N-representability conditions along a potential curve: starting from 8 electrons in 7 orbitals of the molecule CC1BS1

We compare three geometries.
A. The molecule C₂H₅BS (SMILES CC1BS1, with its heavy atoms numbered from the left). Bond lengths in Å: C1–C2 1.51; C1–H6, C1–H7 1.09.
B. The molecule C₂H₅BS, with its C1–H7 bond stretched from 1.09 to 1.65 Å. Bond lengths in Å: C1–C2 1.51; C1–H6 1.09.
C. The molecule C₂H₅BS, with its C1–H7 bond stretched from 1.09 to 2.25 Å. Bond lengths in Å: C1–C2 1.51; C1–H6 1.09.

We keep 8 electrons in 7 atom-centred combinations of RHF/6-31G orbitals, and freeze the other 30. They are 1 = sp(C1→C2), 2 = sp(C2→C1), 3 = sp(C1→H6), 4 = s(H6), 5 = sp(S), 6 = sp(C1→H7), 7 = s(H7).

H = Σ h_pq E_pq + ½ Σ (pq|rs)(E_pq E_rs − δ_qr E_ps), where E_pq = a_p†a_q + b_p†b_q, and a and b annihilate up and down electrons. Our bounds are for this finite model, defined by these rounded integrals, with h_pq = h_qp, (pq|rs) = (qp|rs) = (rs|pq) and all others zero. Repulsion integrals under 12 were replaced by their mean field. All energies are in millihartree. H leaves out the nuclear repulsion and the frozen electrons' energy, which change with the geometry, so only the gaps can be compared between geometries. Each integral is given at A/B/C.
h11 = −3226/−3104/−3022, h22 = −2745/−2684/−2634, h33 = −3224/−3098/−3013, h44 = −2399/−2344/−2299, h55 = −2265/−2259/−2252, h66 = −3236/−2992/−2819, h77 = −2476/−2163/−1886, h12 = −473/−476/−476, h13 = −81/−123/−131, h14 = −75/−74/−72, h16 = −79/−52/−34, h17 = −74/−11/0, h23 = −67/−71/−61, h24 = −43/−44/−44, h25 = 4/4/4, h26 = −70/−31/12, h27 = −42/−25/−10, h34 = −389/−402/−406, h35 = 6/6/5, h36 = −83/−56/−32, h37 = −66/−13/1, h45 = −5/−5/−5, h46 = −67/−38/6, h47 = −50/−28/−19, h56 = 5/−1/−4, h57 = −5/−3/−1, h67 = −393/−116/−24
(11|11) = 776/785/790, (11|22) = 490/492/493, (11|33) = 642/640/639, (11|44) = 372/370/369, (11|55) = 181/183/183, (11|66) = 642/602/578, (11|77) = 374/289/231, (22|22) = 808/808/807, (22|33) = 374/372/370, (22|44) = 263/262/262, (22|55) = 225/225/226, (22|66) = 373/361/355, (22|77) = 261/220/187, (33|33) = 780/793/800, (33|44) = 486/490/492, (33|55) = 162/161/160, (33|66) = 650/608/585, (33|77) = 377/291/232, (44|44) = 815/817/818, (44|55) = 126/127/127, (44|66) = 377/364/356, (44|77) = 262/219/185, (55|55) = 566/567/567, (55|66) = 169/169/169, (55|77) = 162/155/145, (66|66) = 784/677/613, (66|77) = 489/363/281, (77|77) = 820/696/621
(12|12) = 13/13/13, (13|13) = 67/66/64, (16|16) = 67/60/57, (34|34) = 14/14/13, (36|36) = 70/63/61, (67|67) = 14/0/0
(11|12) = 14/17/18, (11|13) = 27/27/25, (11|14) = 20/22/23, (11|16) = 25/15/0, (11|17) = 20/0/0, (11|34) = −22/−21/−20, (11|36) = −22/−22/−22, (11|37) = 17/0/0, (11|46) = 17/14/12, (11|67) = −22/−26/−26, (22|12) = 17/16/15, (22|13) = 22/23/22, (22|14) = 14/14/14, (22|16) = 22/0/0, (22|17) = 14/0/0, (22|23) = −19/−21/−23, (22|26) = −19/−22/−22, (22|36) = −22/−20/−19, (33|13) = 31/30/29, (33|16) = −23/−24/−23, (33|17) = 18/0/0, (33|23) = 16/18/19, (33|26) = 14/12/0, (33|36) = 30/19/0, (33|37) = 19/0/0, (33|67) = −22/−26/−26, (44|13) = 26/25/24, (44|14) = −16/−19/−21, (44|16) = −22/−21/−21, (44|23) = 12/12/13, (44|34) = 25/24/24, (44|36) = 25/0/0, (44|37) = 13/0/0, (44|46) = −17/−25/−27, (66|13) = −20/0/0, (66|14) = 18/16/15, (66|16) = 26/26/20, (66|23) = 13/12/0, (66|26) = 17/14/12, (66|34) = −22/−16/−12, (66|36) = 30/30/24, (66|46) = 19/16/13, (66|67) = 0/−14/−17, (77|13) = −21/−12/0, (77|16) = 23/20/15, (77|17) = −19/0/0, (77|26) = 12/0/0, (77|36) = 25/23/17, (77|37) = −17/0/0, (77|46) = 13/12/0, (77|67) = 25/0/0
(16|36) = 0/0/15

We want one set of conditions that bounds the energy E of the lowest singlet well at all three geometries. Which are needed where? The variational 2-RDM (two-electron reduced density matrix) lower bound, or bootstrap, is a semidefinite program. Its unknowns are the one- and two-body moments (expectation values), and it minimizes ⟨H⟩ under conditions that the true state meets. The moments that it finds, the minimizer, need not be those of any state. They can be taken real, and averaged over spin rotations. We start with the sum rules ⟨N⟩ = 8, ⟨E_pq N⟩ = 8⟨E_pq⟩ and ⟨S²⟩ = 0, and with ⟨O†O⟩ ≥ 0 for every O that removes two electrons (the P condition), adds two (Q) or moves one (G). At each step we try further conditions, going on to larger ones, up to a limit, if none gains much. We shortlist them by their results, and from that list keep the cheapest that lowers the largest gap at least two thirds as much as the best.

For orbital 1, say, α1 = a1†a1, β1 = b1†b1, α1′ = 1 − α1, n1 = E11, m1 = 2 − n1, q1 = n1 − 1, S1 is its spin, and s1 projects on single occupation. Numbers are computed in floating point unless they are called proved. Proved bounds are rounded outwards. Unproved energies and gains can be off by 1 in their last digit, as we round them so that they add up. Working uses the printed numbers, an expectation value given without working uses the unrounded moments, and a 0 may be a small number rounded.

The upper bounds come from trial states. Their main configurations are given as the number of electrons in each orbital, with their weights rounded down.
At A, the lowest singlet eigenvector is at −15056.122, with 1111211 19.7%, 1120211 8.9%, 1111220 8.8%, 0211211 7.5%, 2011211 6.6%, 1111202 5.1%.
At B, the lowest singlet eigenvector is at −14153.789, with 1111211 23.9%, 1120211 10.7%, 0211211 9.1%, 2011211 7.9%, 1102211 6.2%, 1111202 4.9%.
At C, the lowest singlet eigenvector is at −13618.716, with 1111211 28.4%, 1120211 12.4%, 0211211 11.1%, 2011211 9.3%, 1102211 7.5%, 0220211 5.4%.

Step 1. P, Q and G leave gaps of 3.250, 4.176 and 5.361.

We look at A. We show a few of the moments, rounded, in units of 10⁻⁴. We mostly pick ones that differ a lot from the trial state's, or that a test below depends on.
moment | meaning | trial state | minimizer
S1·S3 | spin correlation of sp(C1→C2) and sp(C1→H6) | 115 | 134
S1·S6 | spin correlation of sp(C1→C2) and sp(C1→H7) | 114 | 133
S2·S7 | spin correlation of sp(C2→C1) and s(H7) | 114 | 133
S3·S4 | spin correlation of sp(C1→H6) and s(H6) | −4349 | −4400
S6·S7 | spin correlation of sp(C1→H7) and s(H7) | −4356 | −4406
E31² | a pair from sp(C1→C2) to sp(C1→H6) | −58 | −94
E61² | a pair from sp(C1→C2) to sp(C1→H7) | −59 | −96
Against the trial state, the minimizer changes the terms of H that move no electrons by −5.50. Among the others, it saves most on moving a pair from sp(C1→C2) to sp(C1→H7) (−0.25), then a pair from sp(C1→C2) to sp(C1→H6) (−0.24), then a pair from sp(C1→H6) to sp(C1→H7) (−0.23).

To find the numbered tests, we scan thousands of simple inequalities at the minimizer, and pick a few that it breaks, favouring short ones with a large estimated gain.

Erdahl's T1 condition is ⟨O†O + OO†⟩ ≥ 0 for any sum O of products of three annihilators. The three-body terms cancel.
(1) This tests the amplitude for moving an electron from sp(C1→H6) to s(H7) with the T1 operators u = b4a6a7, v = a3a4b6 and w = a4a6b7, writing (u,v) for ⟨u†v + vu†⟩.
(u,u) = ⟨β4α6α7 + β4′α6′α7′⟩ = ⟨¼ + ¼ q4q6 + ¼ q4q7 + ¼ q6q7 − ⅓ S4·S6 − ⅓ S4·S7 + ⅓ S6·S7⟩ = 2500 + ¼(77) + ¼(−82) + ¼(−4114) − ⅓(−144) − ⅓(141) + ⅓(−4406) ≈ 2.6
(v,v) = ⟨α3α4β6 + α3′α4′β6′⟩ = ⟨¼ + ¼ q3q4 + ¼ q3q6 + ¼ q4q6 + ⅓ S3·S4 − ⅓ S3·S6 − ⅓ S4·S6⟩ = 2500 + ¼(−4121) + ¼(−82) + ¼(77) + ⅓(−4400) − ⅓(140) − ⅓(−144) ≈ 3.2
(w,w) = ⟨α4α6β7 + α4′α6′β7′⟩ = ⟨¼ + ¼ q4q6 + ¼ q4q7 + ¼ q6q7 + ⅓ S4·S6 − ⅓ S4·S7 − ⅓ S6·S7⟩ = 2500 + ¼(77) + ¼(−82) + ¼(−4114) + ⅓(−144) − ⅓(141) − ⅓(−4406) ≈ 2844
(u,v) = 0
(u,w) = ⟨−a4†b7†b4a7⟩ = ⟨⅔ S4·S7⟩ = ⅔(141) = 94
(v,w) = ⟨−a6†b7†b6a3⟩ = ⟨−⅙ E73 − ⅙ E73q6 − ⅓ E63E76⟩ = −⅙(32) − ⅙(100) − ⅓(−301) ≈ 78
For O = 20u + 15v − w, (O,O) = 400(2.6) + 225(3.2) + 2844 + 600(0) − 40(94) − 30(78) = −1496, which is impossible. The trial state gives 2677. Mixing in 1496/4173 ≈ 36% of the trial state would repair it, so alone it can close at most that much of the gap.

We look at B.
moment | meaning | trial state | minimizer
S3·S4 | spin correlation of sp(C1→H6) and s(H6) | −4338 | −4404
S3·S6 | spin correlation of sp(C1→H6) and sp(C1→H7) | 189 | 257
S4·S7 | spin correlation of s(H6) and s(H7) | 187 | 255
E31² | a pair from sp(C1→C2) to sp(C1→H6) | −58 | −111
E61² | a pair from sp(C1→C2) to sp(C1→H7) | −38 | −78
Against the trial state, the minimizer changes the terms of H that move no electrons by −7.50. Among the others, it saves most on moving a pair from sp(C1→C2) to sp(C1→H6) (−0.35), then a pair from sp(C1→C2) to sp(C1→H7) (−0.24), then an electron from sp(C1→C2) to s(H6) (−0.22).

(2) This tests the amplitude for moving two electrons from s(H6) and sp(C1→H7) to sp(C1→H6) and s(H7) with the T1 operators u = a3a4b6, v = a3b3a7 and w = b3a4a6.
(u,u) = ⟨α3α4β6 + α3′α4′β6′⟩ = ⟨¼ + ¼ q3q4 + ¼ q3q6 + ¼ q4q6 + ⅓ S3·S4 − ⅓ S3·S6 − ⅓ S4·S6⟩ = 2
(v,v) = ⟨α3β3α7 + α3′β3′α7′⟩ = ⟨½ − ½ s3 + ½ q3q7⟩ = 2169
(w,w) = ⟨β3α4α6 + β3′α4′α6′⟩ = ⟨¼ + ¼ q3q4 + ¼ q3q6 + ¼ q4q6 − ⅓ S3·S4 − ⅓ S3·S6 + ⅓ S4·S6⟩ = 2766
(u,v) = ⟨−a7†b3†b6a4⟩ = ⟨−⅙ E34E76 − ⅓ E74E36⟩ = −91
(u,w) = ⟨−a3†b6†b3a6⟩ = ⟨⅔ S3·S6⟩ = 171
(v,w) = ⟨−a3†a7†a6a4⟩ = ⟨−⅙ E34E76 + ⅙ E74E36⟩ = −2273
For O = 6u − v − w, (O,O) = 36(2) + 2169 + 2766 − 12(−91) − 12(171) + 2(−2273) = −499, which is impossible. The trial state gives 232. So alone it can close at most 499/731 ≈ 68% of the gap.

We look at C.
moment | meaning | trial state | minimizer
S3·S4 | spin correlation of sp(C1→H6) and s(H6) | −4342 | −4422
S3·S6 | spin correlation of sp(C1→H6) and sp(C1→H7) | 250 | 375
S4·S7 | spin correlation of s(H6) and s(H7) | 240 | 363
E31 | an electron from sp(C1→C2) to sp(C1→H6) | 8 | 2
E31² | a pair from sp(C1→C2) to sp(C1→H6) | −57 | −119
Against the trial state, the minimizer changes the terms of H that move no electrons by −9.46. Among the others, it saves most on moving a pair from sp(C1→C2) to sp(C1→H6) (−0.40), then an electron from sp(C1→C2) to sp(C1→H6) (−0.28), then an electron from sp(C1→C2) to s(H6) (−0.27).

(3) This tests the spins and occupations of sp(C1→H6), s(H6) and sp(C1→H7) with the T1 operators u = a3a4b6, v = a3b3a4 and w = a3b4a6.
(u,u) = ⟨α3α4β6 + α3′α4′β6′⟩ = ⟨¼ + ¼ q3q4 + ¼ q3q6 + ¼ q4q6 + ⅓ S3·S4 − ⅓ S3·S6 − ⅓ S4·S6⟩ = 0
(v,v) = ⟨α3β3α4 + α3′β3′α4′⟩ = ⟨½ − ½ s3 + ½ q3q4⟩ = 9
(w,w) = ⟨α3β4α6 + α3′β4′α6′⟩ = ⟨¼ + ¼ q3q4 + ¼ q3q6 + ¼ q4q6 − ⅓ S3·S4 + ⅓ S3·S6 − ⅓ S4·S6⟩ = 3198
(u,v) = ⟨b6†b3 − b6†b3α3 − b6†b3α4⟩ = ⟨−⅓ E63 + ½ E63m3 − ⅓ E63q4 − ⅙ E43E64⟩ = 10
(u,w) = ⟨−a4†b6†b4a6⟩ = ⟨⅔ S4·S6⟩ = −250
(v,w) = ⟨a6†b4†b3a4⟩ = ⟨⅙ E63 + ⅙ E63q4 + ⅓ E43E64⟩ = −88
For O = 15u − 2v + w, (O,O) = 225(0) + 4(9) + 3198 − 60(10) + 30(−250) − 4(−88) = −4514, which is impossible. The trial state gives 1142.

T2 is like T1, but for products of a creator followed by two annihilators. T2′ extends T2 by letting each of its two squares add its own single annihilators, on any of the same orbitals, to O.
(4) This tests the spins and occupations of sp(C1→H6), s(H6) and sp(C1→H7) with the T2′ operators u = a3E36, v = E46a4 and w = m3a6.
(u,u) = ⟨½ − ½ q3 + ½ s3 − 2 S3·S6⟩ = 6632
(v,v) = ⟨½ + ½ q4 + ½ s4 − 2 S4·S6⟩ = 8145
(w,w) = ⟨2 − 2 q3 − s3⟩ = 11812
(u,v) = ⟨−¼ + ¼ q3 − ¼ q4 + ¼ q3q4 + S3·S4⟩ = −7375
(u,w) = ⟨1 − q3 − ½ s3⟩ = 5906
(v,w) = ⟨−½ + ½ q3 − ½ q4 + ½ q3q4⟩ = −5905
For O = 14u + 12v − w, (O,O) = 196(6632) + 144(8145) + 11812 + 336(−7375) − 28(5906) − 24(−5905) = −17084, which is impossible. The trial state gives 8241.

Braces limit O to some orbitals. Three sets in braces give the orbitals for each of O's three factors. Doublet or quartet limits O to that spin. We can ask that a few orbitals have a positive reduced density matrix, with only the electron numbers and spins that the other orbitals can complete. Its higher moments are new unknowns, shared with any other condition on those orbitals.
A condition's cost is its number of Lagrange multipliers: one for an equation or inequality, and r(r + 1)/2 for each spin block with r rows, which makes 3724 for P, Q and G. Its gain is the rise in the bound when we add it and solve again.
To search for good orbitals for a type of condition, we estimate the gains of many choices at one geometry, solve with up to three of the most promising, and list the best at that geometry. Other candidates may just take the orbitals of a numbered test. In all we solve with 24 conditions, and list 13.
condition | cost | gain at A | gain at B | gain at C | largest gap
(1) alone | 1 | 0.068 | 0.000 | 0.000 | 5.361
(2) alone | 1 | 0.085 | 0.273 | 0.311 | 5.050
(2) with any coefficients | 6 | 0.112 | 0.358 | 0.734 | 4.627
(3) with any coefficients | 6 | 0.000 | 0.190 | 0.621 | 4.740
T1 on {3,4,6} | 37 | 0.077 | 0.214 | 0.704 | 4.657
density matrix of {3,4,7} | 105 | 0.275 | 0.541 | 0.926 | 4.435
(4) for every choice of orbitals | 210 | 0.000 | 0.113 | 0.572 | 4.789
T1 on {3,4,6,7} | 220 | 0.813 | 0.931 | 1.299 | 4.062
quartet T2 on {3,4,6,7} | 300 | 0.799 | 0.925 | 1.292 | 4.069
T2′ on {4,6,7}†{3,4}{3,4,6} | 573 | 0.512 | 0.690 | 1.102 | 4.259
doublet T1 on {3,6}{1,4,7}{2,3,4,6} | 595 | 1.267 | 1.782 | 2.467 | 2.894
doublet T1 on {3,6}{2,4,7}{1,3,6,7} | 595 | 1.412 | 1.805 | 2.308 | 3.053
T2′ on {3,4,6} | 606 | 0.121 | 0.331 | 0.815 | 4.546
We keep doublet T1 on {3,6}{1,4,7}{2,3,4,6}, and the gaps become 1.983, 2.394 and 2.894.

Step 2. The largest gap is at C.
moment | meaning | trial state | minimizer
S1·S7 | spin correlation of sp(C1→C2) and s(H7) | −221 | −286
S2·S6 | spin correlation of sp(C2→C1) and sp(C1→H7) | −214 | −279
E76 | an electron from sp(C1→H7) to s(H7) | 7205 | 7200
E31² | a pair from sp(C1→C2) to sp(C1→H6) | −57 | −123
E41E32 | electrons from sp(C1→C2) to s(H6) and from sp(C2→C1) to sp(C1→H6) | 78 | 138

(5) This tests the amplitude for moving two electrons from sp(C1→C2) and sp(C2→C1) to sp(C1→H6) and s(H6) with the T1 operators u = a1a2a6 and v = a3a4a6.
(u,u) = ⟨α1α2α6 + α1′α2′α6′⟩ = ⟨¼ + ¼ q1q2 + ¼ q1q6 + ¼ q2q6 + ⅓ S1·S2 + ⅓ S1·S6 + ⅓ S2·S6⟩ = 2500 + ¼(−4136) + ¼(−177) + ¼(140) + ⅓(−4350) + ⅓(255) + ⅓(−279) = −1.25, which is already impossible
(v,v) = ⟨α3α4α6 + α3′α4′α6′⟩ = ⟨¼ + ¼ q3q4 + ¼ q3q6 + ¼ q4q6 + ⅓ S3·S4 + ⅓ S3·S6 + ⅓ S4·S6⟩ = 2500 + ¼(−4123) + ¼(−213) + ¼(191) + ⅓(−4367) + ⅓(276) + ⅓(−300) ≈ 0.1
(u,v) = ⟨a3†a4†a2a1⟩ = ⟨⅙ E31E42 − ⅙ E41E32⟩ = ⅙(131) − ⅙(138) ≈ −1.2
For O = u + v, (O,O) = −1.25 + 0.1 + 2(−1.2) = −3.55, which is impossible. The trial state gives 2.3. So alone it can close at most 3.55/5.85 ≈ 61% of the gap.

We solve with 27 conditions, and list 11.
condition | cost | gain at A | gain at B | gain at C | largest gap
(5) alone | 1 | 0.000 | 0.008 | 0.035 | 2.859
T1 on {6}{1,3}{2,4} | 46 | 0.000 | 0.011 | 0.042 | 2.852
density matrix of {1,2,7} | 105 | 0.036 | 0.111 | 0.226 | 2.668
T2′ on {1,2,6}†{6}{1,2} | 192 | 0.000 | 0.002 | 0.040 | 2.854
T1 on {1,2,3,4} | 220 | 0.328 | 0.222 | 0.241 | 2.653
quartet T2 on {1,2,6,7} | 300 | 0.202 | 0.295 | 0.331 | 2.563
quartet T1 | 630 | 0.089 | 0.166 | 0.239 | 2.655
T1 on {1,2,3,4,6} | 875 | 0.486 | 0.590 | 0.902 | 1.992
quartet T2 on {1,2,3,4,7}†{1,3,6,7}{2,3,6,7} | 1275 | 0.454 | 0.467 | 0.586 | 2.308
quartet T2 on {1,2,3,6,7} | 1275 | 0.456 | 0.495 | 0.616 | 2.278
T1 on {1,2}{1,3,4,6,7}{2,3,4,6,7} | 1411 | 1.088 | 1.108 | 1.277 | 1.617
We keep T1 on {1,2,3,4,6}, and the gaps become 1.497, 1.804 and 1.992.

Step 3. The largest gap is at C.
moment | meaning | trial state | minimizer
S1·S6 | spin correlation of sp(C1→C2) and sp(C1→H7) | 199 | 242
S2·S6 | spin correlation of sp(C2→C1) and sp(C1→H7) | −214 | −260
S2·S7 | spin correlation of sp(C2→C1) and s(H7) | 182 | 226
E76 | an electron from sp(C1→H7) to s(H7) | 7205 | 7210
E72E16 | electrons from sp(C2→C1) to s(H7) and from sp(C1→H7) to sp(C1→C2) | −3575 | −3626

(6) This tests the amplitude for moving two electrons from sp(C2→C1) and sp(C1→H7) to sp(C1→C2) and s(H7) with the T2 operators u = E27a7, v = E16a7 and w = E17a7.
(u,u) = ⟨½ − ½ s7 − ½ q2q7⟩ = 870
(v,v) = ⟨½ − ½ q1q6 − ½ q1q7 + ½ q6q7 − 2 S1·S6⟩ = 3741
(w,w) = ⟨½ − ½ s7 − ½ q1q7⟩ = 727
(u,v) = ⟨½ E72E16⟩ = −1813
(u,w) = ⟨−½ E21q7⟩ = −168
(v,w) = ⟨½ E76n7 + ½ E16E71⟩ = 182
For O = 17u + 8v + 2w, (O,O) = 289(870) + 64(3741) + 4(727) + 272(−1813) + 68(−168) + 32(182) = −4974, which is impossible. The trial state gives 4952. So alone it can close at most 4974/9926 ≈ 50% of the gap.

We solve with 16 conditions, and list 8.
condition | cost | gain at A | gain at B | gain at C | largest gap
(6) alone | 1 | 0.000 | 0.000 | 0.027 | 1.965
T1 on {1,2,6,7} | 220 | 0.200 | 0.287 | 0.174 | 1.818
quartet T1 | 630 | 0.061 | 0.035 | 0.055 | 1.937
T1 on {1,2,4,6,7} | 875 | 0.412 | 0.366 | 0.252 | 1.740
density matrix of {1,4,6,7} | 902 | 0.430 | 0.602 | 0.675 | 1.317
density matrix of {1,2,6,7} | 902 | 0.383 | 0.416 | 0.299 | 1.693
quartet T2 on {1,2,3,6,7} | 1275 | 0.306 | 0.304 | 0.269 | 1.723
doublet T1 on {1,4,6}{2,3,6,7}{1,2,4,6,7} | 1653 | 0.831 | 0.688 | 0.649 | 1.343
We keep the density matrix of {1,4,6,7}, and the gaps become 1.067, 1.202 and 1.317.

Step 4. The largest gap is at C.
moment | meaning | trial state | minimizer
S1·S7 | spin correlation of sp(C1→C2) and s(H7) | −221 | −247
S2·S6 | spin correlation of sp(C2→C1) and sp(C1→H7) | −214 | −237
S3·S4 | spin correlation of sp(C1→H6) and s(H6) | −4342 | −4356
E31 | an electron from sp(C1→C2) to sp(C1→H6) | 8 | 13
E76q3 | an electron from sp(C1→H7) to s(H7), times excess electrons in sp(C1→H6) | 963 | 995

(7) This tests the amplitude for moving an electron from sp(C1→H7) to s(H7) with the T1 operators u = a3a4a6 and v = a3a4a7.
(u,u) = ⟨α3α4α6 + α3′α4′α6′⟩ = ⟨¼ + ¼ q3q4 + ¼ q3q6 + ¼ q4q6 + ⅓ S3·S4 + ⅓ S3·S6 + ⅓ S4·S6⟩ = 1
(v,v) = ⟨α3α4α7 + α3′α4′α7′⟩ = ⟨¼ + ¼ q3q4 + ¼ q3q7 + ¼ q4q7 + ⅓ S3·S4 + ⅓ S3·S7 + ⅓ S4·S7⟩ = 2
(u,v) = ⟨−a7†a6 + a7†a6α3 + a7†a6α4⟩ = ⟨−⅙ E76 + ⅙ E76q3 + ⅙ E76q4 − ⅙ E36E73 − ⅙ E46E74⟩ = 8
For O = u − v, (O,O) = 1 + 2 − 2(8) = −13, which is impossible. The trial state gives 5.4. So alone it can close at most 13/18.4 ≈ 71% of the gap.

We solve with 22 conditions, and list 11.
condition | cost | gain at A | gain at B | gain at C | largest gap
(7) alone | 1 | 0.000 | 0.002 | 0.029 | 1.288
T1 on {1,2,6,7} | 220 | 0.044 | 0.088 | 0.086 | 1.231
T1 on {3,4,6,7} | 220 | 0.047 | 0.048 | 0.056 | 1.261
doublet T1 on {6,7}{1,6,7}{2,3,4,6,7} | 465 | 0.047 | 0.076 | 0.100 | 1.217
quartet T1 | 630 | 0.067 | 0.070 | 0.117 | 1.200
density matrix of {2,3,4,7} | 902 | 0.164 | 0.140 | 0.165 | 1.152
density matrix of {3,4,6,7} | 902 | 0.197 | 0.153 | 0.198 | 1.119
quartet T2 on {1,2,3,6,7} | 1275 | 0.100 | 0.098 | 0.121 | 1.196
T1 on {1,3,4,6,7}{1,3,4,6,7}{2,3,4,6,7} | 2355 | 0.517 | 0.435 | 0.487 | 0.830
T1 on {1,2,3,4,6,7} | 2695 | 0.651 | 0.533 | 0.584 | 0.733
quartet T2 on {1,2,3,4,6,7} | 4095 | 0.552 | 0.535 | 0.498 | 0.819
We keep T1 on {1,3,4,6,7}{1,3,4,6,7}{2,3,4,6,7}, and the gaps become 0.550, 0.767 and 0.830.

Step 5. The largest gap is at C.
moment | meaning | trial state | minimizer
S1·S6 | spin correlation of sp(C1→C2) and sp(C1→H7) | 199 | 212
S1·S7 | spin correlation of sp(C1→C2) and s(H7) | −221 | −237
S2·S6 | spin correlation of sp(C2→C1) and sp(C1→H7) | −214 | −229
E31 | an electron from sp(C1→C2) to sp(C1→H6) | 8 | 14
E63 | an electron from sp(C1→H6) to sp(C1→H7) | 241 | 248

We solve with 12 conditions, and list 6.
condition | cost | gain at A | gain at B | gain at C | largest gap
quartet T1 | 630 | 0.000 | 0.001 | 0.003 | 0.827
density matrix of {1,3,4,6} | 902 | 0.104 | 0.182 | 0.249 | 0.585
T1 on {1,2,3,4,6,7} | 2695 | 0.134 | 0.098 | 0.097 | 0.733
T2′ on {1,2,3,4,6}†{1,2,3}{1,2,3,4} | 4120 | 0.007 | 0.011 | 0.019 | 0.811
all of T1 | 6958 | 0.175 | 0.153 | 0.156 | 0.674
T2′ on {1,2,3,4,6} | 10455 | 0.180 | 0.315 | 0.304 | 0.526
We keep the density matrix of {1,3,4,6}, and the gaps become 0.446, 0.585 and 0.581.

The non-parallelity error, the largest gap less the smallest, has gone from 2.111 to 0.139. For comparison, P, Q and G would leave 0.393, 0.823 and 1.012 with all of T1 at a cost of 6958, or 0.030, 0.067 and 0.078 with all of T2′ at a cost of 74781.

For the conditions that we kept, the Lagrange multipliers write H as a constant plus terms with nonnegative expectation values (a sum-of-squares certificate, too long to print). Rounding them and the trial states, checking in exact arithmetic and rounding the result outwards proves −15056.569 ≤ E(A) ≤ −15056.122, −14154.375 ≤ E(B) ≤ −14153.788 and −13619.297 ≤ E(C) ≤ −13618.715.
Evaluating the certificate in the trial state shows where the remaining gap at B is, rounded so as to add up: 0.010 in P, 0.034 in Q, 0.207 in G, 0.037 in T1 on {1,2,3,4,6}, 0.016 in the density matrix of {1,4,6,7}, 0.226 in T1 on {1,3,4,6,7}{1,3,4,6,7}{2,3,4,6,7} and 0.055 in the density matrix of {1,3,4,6}. The other condition has under 0.001.